The best order of 5 unequal screened charges in a linear harmonic trap

5 classical particles move on the x axis: 2 of kind A (charge q = 1, trap energy 0.5x² + 0.1x), 2 of kind B (charge q = 1, trap energy 0.5x² − 0.1x) and 1 of kind C (charge q = 4, trap energy 2x² + 0.4x). A pair at distance r adds qq′ exp(−r)/r. Find the order in the ground state, and enclose its energy E₀.

Bounds, including the cost of other orders, are rounded outwards (lower ones down, upper ones up), and the closest rival's energy down and its slack up. Percentages come from the printed bounds.

In a fixed order each pair energy is convex in x′ − x, so it lies above its tangent at trial positions, a constant force qq′ e⁻ʳ(1 + r)/r². The particles then decouple. With G the net force on one from the others and the linear term, minimizing kx²/2 − Gx, where k = q, gives E ≥ E_trial − Σ (kx − G)²/(2k) for that whole order. Take AACBB at −1.95, −1.16, −0.06, 1.07, 1.87. For each later particle, a row gives the distance, the pair energy and the force on that particle.
A₁ | 0.79, 0.5745, 1.302 | 1.89, 0.3197, 0.489 | 3.02, 0.0162, 0.022 | 3.82, 0.0057, 0.007
A₂ | 1.1, 1.2104, 2.311 | 2.23, 0.0482, 0.07 | 3.03, 0.0159, 0.021
C₃ | 1.13, 1.1435, 2.155 | 1.93, 0.3008, 0.457
B₄ | 0.8, 0.5617, 1.264
particle | G | kx | slack
A₁ | −1.92 | −1.95 | 0.00045
A₂ | −1.2 | −1.16 | 0.00080
C₃ | −0.212 | −0.24 | 9.8×10⁻⁵
B₄ | 1.083 | 1.07 | 8.5×10⁻⁵
B₅ | 1.849 | 1.87 | 0.00022
The rows' pair energies sum to 0.9161 + 1.2745 + 1.4443 + 0.5617, and the trap adds 4.2732. The minimum for AACBB is therefore in [8.4681, 8.4699].

trial for AACBB | lower | upper | gap/E₀
equal spacing 1 from −2, matched to the equilibrium | 6.1 | 8.8 | 32%
equilibrium rounded to 0.1 | 8.16 | 8.51 | 4.1%
equilibrium rounded to 0.01 | 8.4681 | 8.4699 | 0.021%
equilibrium rounded to 0.001 | 8.4696759 | 8.4696796 | 4.4×10⁻⁵%

The closest rival, ACABB, taken at −1.81, −0.55, 0.5, 1.18, 1.95, has the unbalanced forces 0.003, −0.018, −0.05, 0.048, −0.003, so it can't go below its energy less its slack, 8.650 − 0.003 = 8.647. Certifying all 30 orders at their equilibria, in interval arithmetic, took 0.04 s. The table has the lowest 14 and the highest two.
rank | order | spacings | E, at least
1 | AACBB | 0.78, 1.10, 1.13, 0.80 | 8.4696789
2 | ACABB | 1.26, 1.05, 0.69, 0.77 | 8.650
3 | ACBAB | 1.26, 1.05, 0.66, 0.77 | 8.785
4 | ABCAB | 0.79, 1.08, 1.10, 0.80 | 8.911
5 | ACBBA | 1.26, 1.06, 0.67, 0.74 | 8.936
6 | AABCB | 0.76, 0.67, 1.02, 1.29 | 9.045
7 | BACAB | 0.76, 1.09, 1.10, 0.81 | 9.065
8 | ABCBA | 0.79, 1.08, 1.11, 0.77 | 9.068
9 | ABACB | 0.76, 0.65, 1.03, 1.29 | 9.178
10 | BACBA | 0.76, 1.09, 1.11, 0.77 | 9.223
11 | BCAAB | 1.22, 1.03, 0.67, 0.78 | 9.241
12 | BAACB | 0.73, 0.66, 1.03, 1.29 | 9.327
13 | CAABB | 1.03, 0.63, 0.66, 0.76 | 9.330
14 | BCABA | 1.22, 1.04, 0.67, 0.74 | 9.393
29 | BABAC | 0.72, 0.64, 0.60, 1.00 | 10.52
30 | BBAAC | 0.73, 0.62, 0.61, 1.00 | 10.64
The first equilibrium's energy is at most 8.4696790. So 8.4696789 ≤ E₀ ≤ 8.4696790, and the ground state is AACBB. Any other order costs at least 0.18 more, about 2.1% of E₀.